Casimir bounds for Mn₈ as a pair of butterflies linked at the wing tips

Sites 1, 2, 5, 6 are Mn²⁺ (s = 5/2); sites 3, 4, 7, 8 are Mn³⁺ (s = 2). H = Σ J Sᵢ·Sⱼ over 12 bonds (model values, cm⁻¹):
J = −8 on 3–7, 4–8
J = 4 on 1–3, 1–4, 2–3, 2–4, 5–7, 5–8, 6–7, 6–8
J = 3 on 1–2, 5–6
Bound E₀, the lowest of its 810,000 energies, by splitting H into solvable pieces.

Bounds are rounded outwards (lower ones down, upper ones up). Gaps, the slack and its shares come from the printed numbers.

If H is a sum of pieces, E₀ is at least the sum of their lowest eigenvalues. S(A) sums the spins on the sites A, so S(A)² = Σ s(s+1) + 2Σ Sᵢ·Sⱼ. Two such spins of sizes a and b, coupled to c (written a ⊗ b → c), have S(A)·S(B) = [c(c+1) − a(a+1) − b(b+1)]/2. Images are under the 16 symmetries generated by (5 6), (3 4)(7 8), (1 2) and (1 5)(2 6)(3 7)(4 8).

Minimizing each bond, E₀ ≥ −2×3×(5/2)×(5/2 + 1) − 8×4×2×(5/2 + 1) − 2×8×2×2 = −340.5. That would need S₁·S(2,3,4) = −8.75 − 2×7 = −22.75, below its minimum −18.75.

A star is a site with some of its neighbours. A linear program shares the couplings among stars:
  1.5 S₁·S(2,3,4) ≥ −1.5×(5/2)×(13/2 + 1) = −28.125; likewise S₂·S(1,3,4), S₅·S(6,7,8) and S₆·S(5,7,8)
  2.5 S₃·S(1,2) ≥ −2.5×2×(5 + 1) = −30; likewise S₄·S(1,2), S₇·S(5,6) and S₈·S(5,6)
  −8 S₃·S₇ ≥ −8×2×2 = −32; likewise S₄·S₈
Pairs in several pieces get their full J: 2×1.5 = 3 on 1–2; 2.5 + 1.5 = 4 on 1–3 (and pairs equivalent by symmetry). So E₀ ≥ −4×28.125 − 4×30 − 2×32 = −296.5. No weights do better: ⟨Sᵢ·Sⱼ⟩ = −6.75 on 1–2, 5–6; −6 on 1–3, 1–4, 2–3, 2–4, 5–7, 5–8, 6–7, 6–8; 4 on 3–7, 4–8 obeys all such inequalities at this energy. But it makes S(1,2,3)² = 23.5 + 2×(−6.75 − 2×6) = −14, below its minimum 0.

Adding triangles:
  0.75 S(1,2,3)² ≥ 0; likewise S(1,2,4)², S(5,6,7)² and S(5,6,8)²
  2.5 S₃·S(1,2) ≥ −2.5×2×(5 + 1) = −30; likewise S₄·S(1,2), S₇·S(5,6) and S₈·S(5,6)
  −8 S₃·S₇ ≥ −8×2×2 = −32; likewise S₄·S₈
Pairs in several pieces get their full J: 2×1.5 = 3 on 1–2; 2.5 + 1.5 = 4 on 1–3 (and pairs equivalent by symmetry). Subtract the squares' s(s+1) terms, 6×8.75 + 3×6 = 70.5. So E₀ ≥ −4×30 − 2×32 − 70.5 = −254.5. Bicliques such as S(1,2)·S(3,4) gain nothing.

S(A)², S(B)² and S(A)·S(B) commute, so mixed pieces are solvable too, bonded or not:
  4 S₃·S(1,2) + 0.75 S(1,2)² is least at 2 ⊗ 5 → 3: 4×(−12) + 0.75×30 = −25.5 [4 images]
  −8 S₃·S₇ ≥ −8×2×2 = −32; likewise S₄·S₈
Pairs in several pieces get their full J: 2×1.5 = 3 on 1–2 (and pairs equivalent by symmetry). Subtract the squares' s(s+1) terms, 6×8.75 = 52.5. So E₀ ≥ −4×25.5 − 2×32 − 52.5 = −218.5.

Any state's mean energy bounds E₀ from above. A collinear state with 3, 4, 7, 8 down frustrates 1–2, 5–6 and gives −2×32 − 8×20 + 2×18.75 = −186.5. In a coupled state Sᵢ acts as gᵢS(A) (projection theorem), with g = 1 at first. Joining A to B adds the energy K times the product S(A)·S(B), where K = Σ J gᵢgⱼ over the bonds between them:
  Align S(1,2,5,6) to 10: g = 1/4, inner bonds 2×3×6.25 = 37.5.
  Align S(3,4,7,8) to 8: g = 1/4, inner bonds −2×8×4 = −64.
  S(1,2,5,6) with S(3,4,7,8), 10 ⊗ 8 → 2: product (6 − 110 − 72)/2 = −88, K = 8×4×(1/4)×(1/4) = 2, energy −176.
So E₀ ≤ 37.5 − 64 − 176 = −202.5, with S = 2.

method | certified E₀ | relative gap to −208.12
12 bonds | ≥ −340.50 | 64%
+ 32 stars | ≥ −296.50 | 42%
+ 4 triangles | ≥ −254.50 | 22%
+ 2 bicliques | ≥ −254.50 | 22%
6 pieces as above | ≥ −218.50 | 5.0%
SDP, ⟨O†O⟩ ≥ 0 for O linear in the spins (7 moments, <0.1 s) | ≥ −275.37 | 32%
SDP, O quadratic (67 moments, 0.1 s) | ≥ −208.44 | 0.15%
collinear | ≤ −186.50 | 10%
coupled | ≤ −202.50 | 2.7%
matrix-product state (25 multiplets kept, S = 2, 2 s) | ≤ −208.12 | 0

Uncertified ⟨Sᵢ·Sⱼ⟩, averaged over images, in the matrix-product state (coupled state in brackets): 6.25 (6.25) on 1–2, −5.77 (−5.50) on 1–3, 3.81 (4.00) on 3–7. The last split's slack, −208.12 + 218.5 = 10.38, divides among its pieces by how far their means in that state (from unrounded correlations) exceed their minima:
piece | mean | minimum | share with images
4 S₃·S(1,2) + 0.75 S(1,2)² | −23.68 | −25.5 | 70%
−8 S₃·S₇ | −30.45 | −32 | 30%